Testing whether energies add for a three-term power-law potential in five dimensions

(a) A particle in five dimensions has H = −∇² + V with V = r²/2 − 9r + 4/r² (ħ²/2m = 1). E₀ is its lowest energy. The ground state has no node, so work among radial states. Here ∇²ψ = ψ″ + 4ψ′/r, with weight r⁴. Let e₁ and e₂ be the corresponding energies with V replaced by V₁ = r²/4 − 9r and by V₂ = r²/4 + 4/r². Prove or refute the claim E₀ ≥ e₁ + e₂.
(b) A particle in five dimensions has H = −∇² + V with V = r²/2 − 9r + 6/r² (ħ²/2m = 1). E₀ is its lowest energy with angular momentum ℓ = 1. Writing ψ = rYf(r), with Y a spherical harmonic, makes f a radial function in 7 dimensions, with ∇²f = f″ + 6f′/r and weight r⁶. Let e₁ and e₂ be the corresponding energies with V replaced by V₁ = r²/4 − 9r and by V₂ = r²/4 + 6/r². Prove or refute the claim E₀ ≥ e₁ + e₂.

Bounds are rounded outwards (lower ones down, upper ones up). Percentages and bounds on e₁ + e₂ come from the rounded numbers as printed.

(a) Adding the two Hamiltonians counts the kinetic energy twice, so the claim is not automatic. For real W(r), integrating ‖ψ′ + Wψ‖² by parts gives H = A†A + U, with A = d/dr + W and U = V + div W − W², where div W = W′ + 4W/r (it is enough to treat ψ that vanish near r = 0). As A†A ≥ 0, H ≥ inf U, and a number lies under U if the difference can be written with no negative term.

For V₁. Take ψ = φ = r^(239/4) e^(−7r/2), so that ψ′/φ = 239/(4r) − 7/2. Averaging over the normalized φ², ⟨rⁿ⁺¹⟩/⟨rⁿ⟩ = (2n + 249)/14, so ⟨1/r²⟩ = 4/1235, ⟨1/r⟩ = 14/247, ⟨r⟩ = 249/14 and ⟨r²⟩ = 62499/196. Then
  kinetic = ⟨49/4 − 1673/(4r) + 57121/(16r²)⟩ = 49/4 − 11711/494 + 57121/4940 = 263/2470
  potential = ⟨r²/4 − 9r⟩ = 62499/784 − 2241/14 = −62997/784
and e₁ ≤ 263/2470 − 62997/784 < −80.24.

For V₂. Take ψ = φ = r e^(−r²/4), so that ψ′/φ = 1/r − r/2. Averaging over the normalized φ², ⟨rⁿ⁺²⟩/⟨rⁿ⟩ = n + 7, so ⟨1/r²⟩ = 1/5 and ⟨r²⟩ = 7. Then
  kinetic = ⟨r²/4 − 1 + 1/r²⟩ = 7/4 − 1 + 1/5 = 19/20
  potential = ⟨r²/4 + 4/r²⟩ = 7/4 + 4/5 = 51/20
and e₂ ≤ 19/20 + 51/20 = 7/2 = 3.5.

For V. With W = ar, U = (1/2 − a²)r² − 9r + 5a + 4/r², and inf U is largest near a = 0.0306. For W = r/20,
  div W = 1/4 and W² = r²/400
  U = 199r²/400 − 9r + 1/4 + 4/r²
  r²(U + 81/2) = 199r⁴/400 − 9r³ + 163r²/4 + 4 = (199/400)r²(r − 1800/199)² + 37r²/796 + 4 ≥ 0
so E₀ ≥ −81/2 = −40.5.

So e₁ + e₂ ≤ −76.74 < −40.50 ≤ E₀, and the claim is true here. Numerically (uncertified) e₁ ≈ −80.494, e₂ ≈ 3.500 and E₀ ≈ −39.717, so the sum is off by 5079% of the zero-point energy (0.734).

(b) For real W(r), integrating ‖f′ + Wf‖² by parts gives H = A†A + U, with A = d/dr + W and U = V + div W − W², where div W = W′ + 6W/r (it is enough to treat f that vanish near r = 0).

For V₁. Take f = φ = r^(119/2) e^(−7r/2), so that f′/φ = 119/(2r) − 7/2. Averaging over the normalized φ², ⟨rⁿ⁺¹⟩/⟨rⁿ⟩ = (n + 126)/7, so ⟨1/r²⟩ = 49/15500, ⟨1/r⟩ = 7/125, ⟨r⟩ = 18 and ⟨r²⟩ = 2286/7. Then
  kinetic = ⟨49/4 − 833/(2r) + 14161/(4r²)⟩ = 49/4 − 5831/250 + 693889/62000 = 7301/62000
  potential = ⟨r²/4 − 9r⟩ = 1143/14 − 162 = −1125/14
and e₁ ≤ 7301/62000 − 1125/14 < −80.23.

For V₂. Take f = φ = r e^(−r²/4), so that f′/φ = 1/r − r/2. Averaging over the normalized φ², ⟨rⁿ⁺²⟩/⟨rⁿ⟩ = n + 9, so ⟨1/r²⟩ = 1/7 and ⟨r²⟩ = 9. Then
  kinetic = ⟨r²/4 − 1 + 1/r²⟩ = 9/4 − 1 + 1/7 = 39/28
  potential = ⟨r²/4 + 6/r²⟩ = 9/4 + 6/7 = 87/28
and e₂ ≤ 39/28 + 87/28 = 9/2 = 4.5.

For V. With W = ar, U = (1/2 − a²)r² − 9r + 7a + 6/r², and inf U is largest near a = 0.0428. For W = r/10,
  div W = 7/10 and W² = r²/100
  U = 49r²/100 − 9r + 7/10 + 6/r²
  r²(U + 122/3) = 49r⁴/100 − 9r³ + 1241r²/30 + 6 = (49/100)r²(r − 450/49)² + 59r²/1470 + 6 ≥ 0
so E₀ ≥ −122/3 > −40.67.

So e₁ + e₂ ≤ −75.73 < −40.67 ≤ E₀, and the claim is true here. Numerically (uncertified) e₁ ≈ −80.481, e₂ ≈ 4.500 and E₀ ≈ −39.641, so the sum is off by 4629% of the height above the bottom of the well (0.785).